Levels of a sum of two powers, bounded by its classical partition function

In the continuum in three dimensions, H = −∇² + V(r) (ħ = 1, mass ½), with V(r) = r² + 15r^(3/2). Bound the lowest level E for ℓ = 0, 1, 2, 3, 8, 9 and 10, from integrals of the Boltzmann factor e^(−tV). Errors, in brackets, are relative to the kinetic energy.

Bounds are rounded outwards (lower ones down, upper ones up). Errors come from the printed numbers, unless stated otherwise.

Dividing out r^ℓ makes each of these levels a ground state in D = 3 + 2ℓ dimensions. There the classical partition function is Z = cJ/t^(D/2), with J = ∫r^(D−1) e^(−tV) dr and c = 2^(1−D)/Γ(D/2). Golden–Thompson gives e^(−tE) ≤ Z for every t (Symanzik's bound). One can instead bound the kinetic energy by the density's entropy (log-Sobolev), and then use Gibbs' variational principle. That raises the bound to E ≥ (D ln(e/2) − ln Z)/t, which is exact for an oscillator. For comparison, Hardy's inequality gives E ≥ min[V + 0.25(D − 2)²/r²]. From above, ψ = e^(−tV/2) has the energy ⟨V⟩ + 0.25t²⟨V′²⟩, where V′ = 22.5√r + 2r. Integrals are enclosed in interval arithmetic, and errors are measured from the middle of a validated node count's interval.

For ℓ = 0, D = 3, c = 1/(2√π) and 13.1314 < E < 13.1315, with a kinetic energy near 5.68.
- Hardy's inequality gives the minimum of V + 0.25/r², at r ≈ 0.33, so E ≥ 5.24 (139%).
- Symanzik, at t = 0.35: J ≈ 0.02185 and ln Z ≈ −3.514, so E ≥ 10.04 (54%).
- Log-Sobolev, at t = 0.265: J ≈ 0.037753, so tE is at least about 0.9206 + 2.5502, and E ≥ 13.097 (0.61%). Numerically, Gibbs' step causes 78% of the unrounded error.
- The trial state, at t = 0.26: ⟨V⟩ ≈ 7.556 and ⟨V′²⟩ ≈ 337.49, so E ≤ 13.26 (2.3%).

The log-Sobolev bound in the other sectors:
ℓ | c | t | J | ln Z | lower
1 | 1/(12√π) | 0.28 | 0.012598 | −4.2491 | 20.654 (0.41%)
2 | 1/(120√π) | 0.29 | 0.0075117 | −5.9186 | 27.815 (0.30%)
3 | 1/(1680√π) | 0.3 | 0.0062803 | −7.6514 | 34.710 (0.24%)
8 | 1/(17643225600√π) | 0.326 | 0.086068 | −15.9705 | 66.873 (0.11%)
9 | 1/(670442572800√π) | 0.33 | 0.22682 | −17.6462 | 73.000 (0.10%)
10 | 1/(28158588057600√π) | 0.334 | 0.65949 | −19.3465 | 79.054 (0.094%)

The other two lower bounds, the trial state's upper bound, and the true level with its uncertified kinetic energy:
ℓ | Hardy | Symanzik | trial state | E between | ⟨T⟩
1 | 13.56 (79%) | 15.83 (54%) | 20.82 (1.4%) | 20.6907 and 20.6908 | 8.97
2 | 21.1 (56%) | 21.3 (54%) | 27.98 (1.1%) | 27.8517 and 27.8518 | 12.1
3 | 28.2 (43%) | 26.5 (55%) | 34.87 (0.82%) | 34.7461 and 34.7462 | 15.1
8 | 61.0 (20%) | 51.2 (54%) | 67.02 (0.39%) | 66.9063 and 66.9064 | 29.1
9 | 67.2 (18%) | 55.8 (54%) | 73.14 (0.34%) | 73.0330 and 73.0331 | 31.8
10 | 73.3 (17%) | 60.5 (54%) | 79.19 (0.30%) | 79.0864 and 79.0865 | 34.4

Hardy beats Symanzik for ℓ = 3, 8, 9 and 10, but never beats log-Sobolev here.